One electron on the bare nuclei of C₆H₄N₂ (SMILES N#Cc1ccccn1)

The 12 nuclei of C₆H₄N₂ are fixed by this idealized Z-matrix, in bohr and degrees:
N1
C2 N1 2.2
C3 C2 2.7 N1 180
C4 C3 2.65 C2 120.5
C5 C4 2.65 C3 118.5 C2 180
C6 C5 2.65 C4 119.5 C3 0
C7 C6 2.6 C5 118.5 C4 0
N8 C7 2.55 C6 123.5 C5 0
H9 C4 2.05 C3 121 C2 0
H10 C5 2.05 C4 120.5 C3 180
H11 C6 2.05 C5 121 C4 180
H12 C7 2.05 C6 121 C5 180
One nonrelativistic electron in ℝ³ has H = −½Δ − Σ Zᵢ/rᵢ in atomic units. We enclose the deepest levels of this ion, C₆H₄N₂⁵³⁺.

Bounds are rounded outwards (lower ones down, upper ones up). Percentages come from the printed numbers.

Near a nucleus Z, the other 11 attract by Φ + U₁ + U₂ + …, where the multipole Uₗ has the angular mean square (Mₗrˡ)²/(2l+1), so M₁ is the field. Its 1s level should be near e = −Z²/2 − Φ. Distances are shown rounded, but all sums use them unrounded.
N1: Φ = 6/2.2 + 6/4.9 + 6/6.65 + 6/9.16 + 6/10.1 + 6/8.97 + 7/6.53 + 1/6.67 + 1/10.7 + 1/12.2 + 1/10.4 ≈ 8.265, so e ≈ −32.765. The fields, 1.2 from C2, 0.25 from C3, 0.16 from N8, 0.14 from C4 and 7 more, combine to M₁ = 2.01; M₂ = 0.676 and M₃ = 0.273.
C2: Φ = 7/2.2 + 6/2.7 + 6/4.64 + 6/7.04 + 6/7.92 + 6/6.87 + 7/4.54 + 1/5.11 + 1/8.72 + 1/9.97 + 1/8.43 ≈ 11.252, so e ≈ −29.252. The fields, 1.4 from N1, 0.82 from C3, 0.34 from N8, 0.28 from C4 and 7 more, combine to M₁ = 0.300; M₂ = 1.09 and M₃ = 0.172.
C3: Φ = 7/4.9 + 6/2.7 + 6/2.65 + 6/4.55 + 6/5.22 + 6/4.42 + 7/2.59 + 1/4.10 + 1/6.43 + 1/7.27 + 1/6.23 ≈ 13.136, so e ≈ −31.136. The fields, 1.0 from N8, 0.85 from C4, 0.82 from C2, 0.31 from C7 and 7 more, combine to M₁ = 0.623; M₂ = 0.650 and M₃ = 0.313.
C4: Φ = 7/6.65 + 6/4.64 + 2×6/2.65 + 6/4.58 + 6/5.20 + 7/4.58 + 1/2.05 + 1/4.09 + 1/6.45 + 1/7.24 ≈ 11.892, so e ≈ −29.892. The fields, 0.85 from C3, 0.85 from C5, 0.33 from N8, 0.29 from C6 and 7 more, combine to M₁ = 1.47; M₂ = 0.543 and M₃ = 0.239.
C5: Φ = 7/9.16 + 6/7.04 + 6/4.55 + 2×6/2.65 + 6/4.51 + 7/5.28 + 1/4.09 + 1/2.05 + 1/4.10 + 1/6.40 ≈ 11.251, so e ≈ −29.251. The fields, 0.85 from C4, 0.85 from C6, 0.29 from C7, 0.29 from C3 and 7 more, combine to M₁ = 1.57; M₂ = 0.508 and M₃ = 0.241.
C6: Φ = 7/10.1 + 6/7.92 + 6/5.22 + 6/4.58 + 6/2.65 + 6/2.6 + 7/4.54 + 1/6.45 + 1/4.08 + 1/2.05 + 1/4.06 ≈ 11.159, so e ≈ −29.159. The fields, 0.89 from C7, 0.85 from C5, 0.34 from N8, 0.29 from C4 and 7 more, combine to M₁ = 1.61; M₂ = 0.514 and M₃ = 0.248.
C7: Φ = 7/8.97 + 6/6.87 + 6/4.42 + 6/5.20 + 6/4.51 + 6/2.6 + 7/2.55 + 1/7.25 + 1/6.38 + 1/4.05 + 1/2.05 ≈ 11.580, so e ≈ −29.580. The fields, 1.1 from N8, 0.89 from C6, 0.31 from C3, 0.29 from C5 and 7 more, combine to M₁ = 1.65; M₂ = 0.587 and M₃ = 0.285.
N8: Φ = 7/6.53 + 2×6/4.54 + 6/2.59 + 6/4.58 + 6/5.28 + 6/2.55 + 1/6.43 + 1/7.33 + 1/6.37 + 1/3.90 ≈ 11.536, so e ≈ −36.036. The fields, 0.92 from C7, 0.89 from C3, 0.29 from C2, 0.29 from C6 and 7 more, combine to M₁ = 1.70; M₂ = 0.573 and M₃ = 0.235.

Cutting space into disjoint balls and their exterior, with Neumann conditions, lowers every level. For a nucleus alone in a ball of radius d, the slopes of hydrogen's regular s and p solutions at Zd give floors, in units of Z²: N (d = 0.8) has its first two levels above −0.503×49 and −0.181×49; C (d = 0.9) has its first two levels above −0.504×36 and −0.183×36; H (d = 0.6) has no level under −2.557. In C3's ball the others attract by at most Σ Z/(distance − 0.9) ≈ 7/4 + 6/1.8 + 6/1.75 + 6/3.65 + 6/4.32 + 6/3.52 + 7/1.69 + 1/3.20 + 1/5.53 + 1/6.37 + 1/5.33, which rounds up to 18.3. The exterior's potential is harmonic, so it is lowest on some ball's surface. For each ball, here are that attraction, the floors under its first two levels, and the floor under the potential on its surface.
ball | others | first | second | surface
N1 | 10.6 | −35.3 | −19.5 | −19.4
C2 | 15.7 | −33.9 | −22.3 | −22.4
C3 | 18.3 | −36.5 | −24.9 | −25.0
C4 | 16.2 | −34.4 | −22.8 | −22.9
C5 | 15.3 | −33.5 | −21.9 | −22.0
C6 | 15.2 | −33.4 | −21.8 | −21.9
C7 | 16.0 | −34.2 | −22.6 | −22.7
N8 | 15.0 | −39.7 | −23.9 | −23.8
H9 (the worst H) | 13.7 | −16.3 | – | −15.4
So at most 8 levels lie under ρ = −25, set by C3's surface, and the ground energy is at least −39.7, against −1458 for the united atom.

With that count, Temple's lower bound lies about σ²/(−25 − e) under the energy of a trial function with variance σ². A plain 1s has σ² ≈ M₁²/Z² + 9M₂²/2Z⁴ + 45M₃²/Z⁶. The factor 1 + Σ Uₗ(1/(lZ²) + r/((l+1)Z)), over l ≤ L, cancels those multipoles and gains about 9M₁²/4Z⁴ + 15M₂²/2Z⁶ + 525M₃²/8Z⁸.
N1: σ² ≈ 2.01²/49 + 0.676²/534 + 0.273²/2614 ≈ 0.083, and with every remainder bounded it is at most 0.084, costing 0.084/7.77 = 0.011. Polarizing gains 0.0038 + 2.9×10⁻⁵ + 8.5×10⁻⁷, and leaves σ² ≤ 0.0015, 0.00018, 0.00014 for L = 1, 2, 3.
C2: σ² ≈ 0.300²/36 + 1.09²/288 + 0.172²/1037 ≈ 0.0067, and with every remainder bounded it is at most 0.0069, costing 0.0069/4.25 = 0.0016. Polarizing gains 0.00016 + 0.00019 + 1.2×10⁻⁶, and leaves σ² ≤ 0.0044, 7.3×10⁻⁵, 4.9×10⁻⁵ for L = 1, 2, 3.
C3: σ² ≈ 0.623²/36 + 0.650²/288 + 0.313²/1037 ≈ 0.012, and with every remainder bounded it is at most 0.013, costing 0.013/6.14 = 0.0021. Polarizing gains 0.00067 + 6.8×10⁻⁵ + 3.8×10⁻⁶, and leaves σ² ≤ 0.0017, 0.00013, 1.5×10⁻⁵ for L = 1, 2, 3.
C4: σ² ≈ 1.47²/36 + 0.543²/288 + 0.239²/1037 ≈ 0.061, and with every remainder bounded it is at most 0.062, costing 0.062/4.89 = 0.013. Polarizing gains 0.0038 + 4.7×10⁻⁵ + 2.2×10⁻⁶, and leaves σ² ≤ 0.0014, 0.00021, 0.00013 for L = 1, 2, 3.
C5: σ² ≈ 1.57²/36 + 0.508²/288 + 0.241²/1037 ≈ 0.069, and with every remainder bounded it is at most 0.070, costing 0.070/4.25 = 0.016. Polarizing gains 0.0043 + 4.1×10⁻⁵ + 2.3×10⁻⁶, and leaves σ² ≤ 0.0014, 0.00024, 0.00017 for L = 1, 2, 3.
C6: σ² ≈ 1.61²/36 + 0.514²/288 + 0.248²/1037 ≈ 0.073, and with every remainder bounded it is at most 0.074, costing 0.074/4.16 = 0.018. Polarizing gains 0.0045 + 4.2×10⁻⁵ + 2.4×10⁻⁶, and leaves σ² ≤ 0.0014, 0.00026, 0.00018 for L = 1, 2, 3.
C7: σ² ≈ 1.65²/36 + 0.587²/288 + 0.285²/1037 ≈ 0.077, and with every remainder bounded it is at most 0.077, costing 0.077/4.58 = 0.017. Polarizing gains 0.0047 + 5.5×10⁻⁵ + 3.2×10⁻⁶, and leaves σ² ≤ 0.0017, 0.00031, 0.00021 for L = 1, 2, 3.
N8: σ² ≈ 1.70²/49 + 0.573²/534 + 0.235²/2614 ≈ 0.060, and with every remainder bounded it is at most 0.061, costing 0.061/11.0 = 0.0055. Polarizing gains 0.0027 + 2.1×10⁻⁵ + 6.3×10⁻⁷, and leaves σ² ≤ 0.00072, 8.8×10⁻⁵, 5.9×10⁻⁵ for L = 1, 2, 3.

Lehmann's method treats the 8 functions together: if (H−λ)(H−ρ) is negative on the span of m of them, m levels lie between λ and ρ. Terms between sites are bounded by Cauchy–Schwarz. This and Ritz's upper bounds take 1.5 s of interval arithmetic. The table has each level's enclosure without polarization, its widths before rounding as L grows, and the best enclosure.
level | near | L=0 | widths at L=1, 2, 3 | best | width/Φ
1 | N8 | [−36.0420, −36.0364] | 6×10⁻⁵, 7×10⁻⁶, 5×10⁻⁶ | [−36.039245, −36.039239] | 5×10⁻⁵%
2 | N1 | [−32.776, −32.764] | 0.0002, 2×10⁻⁵, 2×10⁻⁵ | [−32.76878, −32.76875] | 0.0004%
3 | C3 | [−31.1376, −31.1355] | 0.0003, 2×10⁻⁵, 3×10⁻⁶ | [−31.136296, −31.136292] | 3×10⁻⁵%
4 | C4 | [−29.906, −29.892] | 0.0003, 4×10⁻⁵, 3×10⁻⁵ | [−29.89624, −29.89620] | 0.0003%
5 | C7 | [−29.597, −29.579] | 0.0004, 7×10⁻⁵, 4×10⁻⁵ | [−29.58463, −29.58458] | 0.0004%
6 | C5 | [−29.268, −29.250] | 0.0003, 6×10⁻⁵, 4×10⁻⁵ | [−29.25517, −29.25512] | 0.0004%
7 | C2 | [−29.2537, −29.2507] | 0.001, 2×10⁻⁵, 2×10⁻⁵ | [−29.25241, −29.25238] | 0.0003%
8 | C6 | [−29.177, −29.158] | 0.0003, 7×10⁻⁵, 5×10⁻⁵ | [−29.16353, −29.16347] | 0.0005%

The N levels spread over at least 3.27, from N8 up to N1. The C levels spread over at least 1.97, from C3 up to C6. To more digits C7's e is in [−29.5798099, −29.5798098], so level 5 lies between 0.00477 and 0.00483 below it. The balls' −39.7 was 10% too low.